Bounds on the charge gap of calicene in the Hubbard model

The molecule is C₈H₆, with the SMILES C1=CC(=C2C=C2)C=C1. Its eight carbons, numbered in that order, have one π orbital each, and the nine bonds are 1–2–3–4–5–6, 7–8, 1–8, 3–7 and 4–6. The Hamiltonian is H = −t Σ hᵢⱼ + U Σ nᵢ↑nᵢ↓, where hᵢⱼ = Σσ (c†ᵢσ cⱼσ + h.c.) hops along a bond. Here t = 1 and U = 3, so energies are in units of t.

E(N) is the lowest energy of this finite lattice model with N π electrons and any spin. We bound Δ = E(9) + E(7) − 2E(8), the model's ionization energy less its electron affinity.

Bounds are rounded outwards (lower ones down, upper ones up). Differences and percentages come from the printed numbers.

The Hückel levels are −2.3590, −1.8158, −0.6765, −0.6180, 0.8713, 1, 1.6180 and 1.9801, so eight free electrons close a shell below a gap of 1.4893. Atom by atom, the frontier orbitals are (0.37, 0.60, 0, 0, 0, 0, −0.60, −0.37) at −0.6180 and (0.20, −0.37, 0.13, 0.63, −0.34, −0.34, −0.37, 0.20) at 0.8713.

energy | N = 7 | N = 8 | N = 9 | second difference
free electrons | −10.3206 | −10.9386 | −10.0673 | 1.4893
least interaction energy | 0 | 0 | 3 | 3
best determinant found (upper bounds) | −6.028 | −4.738 | −2.830 | 0.618
Lanczos vector (upper bounds) | −6.882 | −5.783 | −3.664 | 1.020

The Lanczos vectors have spins 1/2, 0 and 1/2. To prove Δ > 0, lower bounds on E(7) and E(9) must add up to more than 2×(−5.783) = −11.566. For each N we minimize ⟨H⟩ over moments for which ⟨A†B⟩ is a positive semidefinite matrix and ⟨A†(Σnᵢ − N)⟩ = 0, averaging over the four permutations of the atoms that preserve H, and verify the dual solution in interval arithmetic. For N = 7 and 9 every multiplet has a member with total Sᶻ = ½, so that is fixed too. Rung 0 draws A and B from 1, cᵢσ, nᵢ, nᵢ↑nᵢ↓, cᵢ↑cᵢ↓ and the spins Sᵢ, and each later rung adds a family, all together with adjoints, spin-rotated images and i ↔ j.

rung | added | most moments | seconds | E(7) ≥ | E(8) ≥ | E(9) ≥ | Δ ≥ | Δ ≤
0 | – | 188 | 0.3 | −10.295 | −10.064 | −7.014 | −5.743 | 9.582
1 | nᵢ↓cᵢ↑ on the 8 atoms | 266 | 0.5 | −7.551 | −6.552 | −4.407 | −0.392 | 2.558
2 | Sᶻᵢcⱼ↑ + S⁻ᵢcⱼ↓ on the 9 bonds | 559 | 1.6 | −7.174 | −5.995 | −3.915 | 0.477 | 1.444
3 | Sᶻᵢcₖ↑ + S⁻ᵢcₖ↓ on the 9 pairs i, k two bonds apart | 1048 | 4.7 | −7.064 | −5.896 | −3.837 | 0.665 | 1.246
4 | c†ᵢσ cⱼσ′ and cᵢσ cⱼσ′ on the 9 bonds | 1374 | 7.7 | −7.052 | −5.891 | −3.813 | 0.701 | 1.236
5 | c†ⱼ↓cᵢ↑cᵢ↓ on the 9 bonds | 1877 | 16 | −7.013 | −5.861 | −3.772 | 0.781 | 1.176
6 | nᵢcⱼ↑ on the 9 bonds | 2522 | 38 | −6.991 | −5.837 | −3.733 | 0.842 | 1.128

Rung 2 is the first to prove Δ > 0. By the last, eight electrons are favoured over both 7 and 9 for every chemical potential between −5.783 + 6.991 = 1.208 and −3.733 + 5.783 = 2.050. Rung 3 shows that the determinants' 0.618 is too low. The last brackets on the three energies are 0.109, 0.054 and 0.069 wide, which makes that on Δ 0.286 wide, or 28% of the trial states' |Δ|.

Rung 6 gives these bounds when it is told less about the sector.

rung 6 with | E(7) ≥ | E(8) ≥ | E(9) ≥ | Δ ≥ | Δ ≤
no condition on Sᶻ | −7.064 | −5.837 | −3.759 | 0.743 | 1.128
only ⟨Σnᵢ⟩ = N | −7.064 | −5.837 | −3.759 | 0.743 | 1.128

These are some of the last rung's uncertified moments, with the symmetry-averaged trial states' in brackets.

moment | N = 7 | N = 8 | N = 9
⟨n₁⟩ | 0.967 (0.975) | 1.074 (1.077) | 1.161 (1.154)
⟨n₂⟩ | 0.933 (0.901) | 1.075 (1.082) | 1.162 (1.154)
⟨n₃⟩ | 0.968 (1.012) | 1.097 (1.105) | 1.175 (1.181)
⟨n₄⟩ | 0.751 (0.743) | 0.891 (0.880) | 0.990 (0.944)
⟨n₅⟩ | 0.741 (0.747) | 0.857 (0.849) | 1.095 (1.129)
Σ⟨nᵢ↑nᵢ↓⟩ | 0.741 (0.800) | 1.224 (1.272) | 1.725 (1.765)

For other values of U rung 6 gives:

U | E(7) | E(8) | E(9) | Δ ≥ | trial Δ | Δ ≤
1 | [−8.942, −8.932] | [−8.968, −8.964] | [−7.666, −7.661] | 1.320 | 1.335 | 1.343
2 | [−7.840, −7.790] | [−7.248, −7.230] | [−5.563, −5.528] | 1.057 | 1.142 | 1.178
4 | [−6.339, −6.177] | [−4.809, −4.699] | [−2.095, −1.986] | 0.964 | 1.235 | 1.455
8 | [−4.841, −4.606] | [−2.773, −2.617] | [3.359, 3.547] | 3.752 | 4.175 | 4.487
16 | [−3.728, −3.546] | [−1.455, −1.357] | [12.407, 12.566] | 11.393 | 11.734 | 11.930